Glauber dynamics of the Blume–Capel model on the square–octagon lattice

Every site of the square–octagon lattice (each site has 2 square bonds and 1 linking bond) has a spin +, 0 or −. A configuration's weight has a factor 2 per square bond that is ++ or −− (its inverse if +−), 3/5 per linking bond that is ++ or −− (its inverse if +−) and 1/2 per nonzero spin. At rate 1 each site is redrawn given the rest. Bound the generator's least nonzero decay rate Δ, for all large periodic systems whose sides are multiples of 6 cells.

All bounds and ranges are rounded outwards (lower limits down, upper ones up). The percentage width comes from the printed bounds.

Dobrushin's bound. A one-site difference between two coupled copies heals at rate 1. It spreads to a neighbour no faster than its influence, the total variation by which it changes that neighbour's law. So Δ ≥ 1 − Σ influence. Throughout, outside neighbours are treated as independent, even if shared or adjacent, which only adds cases. A site's law, as one neighbour (the partner) changes, with one row for each value of its odds, up to symmetry:
other neighbours | odds +:0:− without the partner | odds if the partner is +, 0, − | influence (decimals rounded up)
square bond:
square 0, linking 0 | 1:2:1 | 4:4:1, 1:2:1, 1:4:4 | 1/3
square 0, linking + | 9:30:25 | 36:60:25, 9:30:25, 9:60:100 | 0.3852
square +, linking − | 100:60:9 | 400:120:9, 100:60:9, 25:30:9 | 0.3656
square +, linking 0 | 4:4:1 | 16:8:1, 4:4:1, 1:2:1 | 39/100
square +, linking + | 36:60:25 | 144:120:25, 36:60:25, 9:30:25 | 0.3577
linking bond:
square +− | 1:2:1 | 9:30:25, 1:2:1, 25:30:9 | 1/4
square +0 | 4:4:1 | 36:60:25, 4:4:1, 100:60:9 | 0.2942
square ++ | 16:8:1 | 144:120:25, 16:8:1, 400:120:9 | 0.2579
With the largest influences rounded up, 1 − (2·0.39 + 1·0.2942) is about −0.074, so it fails.

Pairs. Minus the generator is a sum H of projectors hₓ = 1 − (conditional average over site x), which commute unless adjacent, so H² ≥ H + Σ{h,h′} over bonds. Also {h,h′} ≥ −c(h + h′), with c the two sites' maximal correlation given the rest. The largest distinct values:
bond | their odds without each other | joint weights | c²
square | 36:60:25, 36:60:25 | [[1296,1080,225], [1080,1800,750], [225,750,625]] | 0.109
square | 36:60:25, 1:2:1 | [[144,144,36], [120,240,120], [25,100,100]] | 0.110
square | 36:60:25, 25:60:36 | [[3600,4320,1296], [3000,7200,4320], [625,3000,3600]] | 0.110
square | 1:2:1, 1:2:1 | [[4,4,1], [4,8,4], [1,4,4]] | 1/9
linking | 4:4:1, 4:4:1 | [[144,240,100], [240,240,60], [100,60,9]] | 0.0525
linking | 4:4:1, 1:2:1 | [[36,120,100], [60,120,60], [25,30,9]] | 0.0558
linking | 4:4:1, 1:4:4 | [[36,240,400], [60,240,240], [25,60,36]] | 0.0472
linking | 1:2:1, 1:2:1 | [[9,30,25], [30,60,30], [25,30,9]] | 1/16
So c ≤ 1/3 on square bonds and 1/4 on linking bonds. Then 1 − (2·1/3 + 1·1/4) gives Δ ≥ 1/12.

The coefficient of h may depend on the other sites, which h leaves alone. An exact check shows {h,h′} + ah + a′h′ ≥ 0 with these a, listed by the site's odds without its partner, for partner +, 0, −:
square bond: 36:60:25 → 0.337, 0.315, 0.358; 100:60:9 → 0.349, 0.261, 0.259; 4:4:1 → 0.362, 0.296, 0.311; 9:30:25 → 0.307, 0.308, 0.396; 25:30:9 → 0.396, 0.308, 0.307; 9:60:100 → 0.259, 0.261, 0.349; 25:60:36 → 0.358, 0.315, 0.337; 1:2:1 → 0.357, 0.311, 0.357; 1:4:4 → 0.311, 0.296, 0.362
linking bond: 16:8:1 → 0.195, 0.145, 0.172; 4:4:1 → 0.248, 0.216, 0.213; 1:2:1 → 0.253, 0.248, 0.253; 1:4:4 → 0.213, 0.216, 0.248; 1:8:16 → 0.172, 0.145, 0.195
Over its bonds, a site's a add up, for example, to 0.315 + 0.307 + 0.248 = 0.87 amid square +0, linking +; 0.296 + 0.357 + 0.216 = 0.869 amid square +0, linking 0; 0.311 + 0.311 + 0.248 = 0.87 amid square +−, linking 0; 2·0.308 + 0.253 = 0.869 amid square 00, linking +; 2·0.311 + 0.248 = 0.87 amid square 00, linking 0; 0.357 + 0.296 + 0.216 = 0.869 amid square 0−, linking 0; 0.307 + 0.315 + 0.248 = 0.87 amid square 0−, linking −. The largest possible sum is 0.87, so Δ ≥ 0.13.

Clusters. A semidefinite program shares the products in H² among the bonds and the connected sets of k sites, so that each set's Σb{h,h′} + Σah is ≥ 0 for every boundary. Then Δ ≥ 1 − Σa, summed over the sets that contain a site.
k | shapes | boundary cases | Δ ≥ (each a constant) | Δ ≥ (each a depends on the neighbours) | unknowns in the latter | seconds
2 | 2 | 60 | 0.0833 | 0.131 | 42 | 0.1
3 | 2 | 330 | 0.110 | 0.150 | 161 | 4
Without the positive products of non-neighbours, k = 3 gives 0.147.

Upper bound. Δ ≤ ⟨H²⟩/⟨H⟩ for any test function. Take Σεₓuₓ, with u = 1, 0, −1 on +, 0, − and ε changing sign across linking bonds only. With dₓ = hₓuₓ, the ratio is 1 + 2Σ_bonds Re(ε*ε′)⟨dd′⟩/Σ_sites |ε|²⟨d²⟩. Each average lies between its extremes over all boundary conditions of a surrounding patch:
patch | ⟨d²⟩ | ⟨dd′⟩ square | ⟨dd′⟩ linking | Δ ≤
6 sites (0.01 s) | 0.37 to 0.427 | −0.13 to −0.103 | 0.068 to 0.101 | 0.359
10 sites (0.03 s) | 0.392 to 0.417 | −0.126 to −0.112 | 0.0805 to 0.0903 | 0.270
12 sites (0.1 s) | 0.396 to 0.416 | −0.126 to −0.114 | 0.0828 to 0.0895 | 0.253
Per cell, the last is 1 + (−8·0.114 − 4·0.0828)/(4·0.416). So 0.150 ≤ Δ ≤ 0.253, a width of 41% of the upper bound.